Laser alignment of 2-chloro-5-methylthiophene at 20 GW/cm²

Treat 2-chloro-5-methylthiophene (SMILES Cc1ccc(Cl)s1) as a rigid rotor with polarizabilities 18.42, 13.9 and 8.83 Å³ along its principal axes of inertia a, b and c (B3LYP/def2-SVPD), in a linearly polarized, nonresonant laser. With no angular momentum about the polarization, a state is a function of the polarization's direction n = (x, y, z) in that frame. In GHz, with L = −i n×∇ on the unit sphere, rounded rotational constants, a coupling of 0.3163 per Å³·GW/cm² and an isotropic shift dropped,

H = 4.96 L_x² + 1.14 L_y² + 0.935 L_z² − 60.7x² − 32.1y².

Ignoring nuclear spin, bound the ground level E, the distance δ to the lowest level that is odd under n → −n, and the alignment ⟨x²⟩. All claims are about this model, not about experiment.

Bounds, including derived ones, are rounded outwards (lower ones down, upper ones up). Percentages come from the printed numbers.

Write X = x², Y = y² and Z = z², so that X + Y + Z = 1. Since ‖(iL_x − w·yz)ψ‖² ≥ 0, L_x² ≥ w(Z − Y) − w²YZ for any real w, and cyclically for the other axes. The choices w = (−1.16, 6.47, −5.3) give

4.96 L_x² ≥ −5.7536(Z − Y) − 6.674176YZ,
1.14 L_y² ≥ 7.3758(X − Z) − 47.721426ZX,
0.935 L_z² ≥ −4.9555(Y − X) − 26.26415XY,

so H ≥ U ≈ −48.3687X − 31.3019Y − 13.1294Z − 6.6742YZ − 47.7214ZX − 26.2642XY. A quadratic on a triangle is lowest at a corner, or at a stationary point of an edge or of the inside. The corners give −48.3687, −31.3019 and −13.1294, and the stationary points −49.1849 at (0.869, 0, 0.131), −49.1739 at (0.825, 0.175, 0) and −49.2003 at (0.846, 0.078, 0.076). Hence E ≥ −49.201, where the potential alone gives −60.7.

The table shows what each square is worth, with the other w's optimized again. If the w's add to zero, U is the local energy of the exponential of a quadratic form, as in Barta's method. Slack is the distance to the best upper bound below, −48.258069950, relative to the zero-point energy 12.4.

choice | bound | slack
all three free | −49.201 | 7.6%
sum zero: (−1.16, 6.5, −5.34) | −49.202 | 7.6%
without 4.96 L_x² | −49.34 | 8.7%
without 1.14 L_y² | −54.27 | 48%
without 0.935 L_z² | −52.00 | 30%

Here the third free parameter gains almost nothing over Barta's form.

From above, |x|⁵ has ⟨x²⟩ = 11/13 and energy 2.075·25/9 − 60.7·11/13 − 32.1/13, so E ≤ −48.066, too high by 1.5% of the zero-point energy. To converge, keep the spherical harmonics of one parity up to degree J (Ritz's upper bound), and among the rest replace the potential by −60.7. That lowers H and leaves only degree J + 2 coupled, while higher degrees lie above 0.935(J + 4)(J + 5) − 60.7.

J (even, odd) | E | odd level | δ | time
0, 1 | [−61, −30] | [−58, −40] | [−28, 21] | 8 ms
2, 3 | [−52.4, −45.4] | [−49.4, −47.3] | [−4.0, 5.1] | 10 ms
4, 5 | [−48.44, −48.03] | [−48.279, −48.208] | [−0.25, 0.24] | 10 ms
6, 7 | [−48.261, −48.250] | [−48.2549, −48.2536] | [−0.005, 0.008] | 20 ms
8, 9 | [−48.25810, −48.25796] | [−48.254582, −48.254570] | [0.00337, 0.00353] | 20 ms
10, 11 | [−48.25807008, −48.25806922] | [−48.254579977, −48.254579919] | [0.00348924, 0.00349017] | 40 ms
12, 13 | [−48.258069956, −48.258069950] | [−48.254579970, −48.254579967] | [0.00348998, 0.00348999] | 60 ms

This passes the three squares at J = 4. Without the laser δ would be 2.075, so it is now 0.0017 of that. E is concave in the coefficient 60.7 of −x², with slope −⟨x²⟩. It is at least −47.75269 at 60.1 and −48.76418 at 61.3, and at most −48.25806 midway. So (−47.75269 + 48.25806)/0.6 ≤ ⟨x²⟩ ≤ (−48.25806 + 48.76418)/0.6, and the a axis of 2-chloro-5-methylthiophene has 0.8422 ≤ ⟨x²⟩ ≤ 0.8436. The last Ritz state has means (0.843, 0.086, 0.072) for (X, Y, Z), uncertified.

Gaps and ratios use the printed bounds unless stated. Intermediate decimals and uncertified values are each rounded from full precision.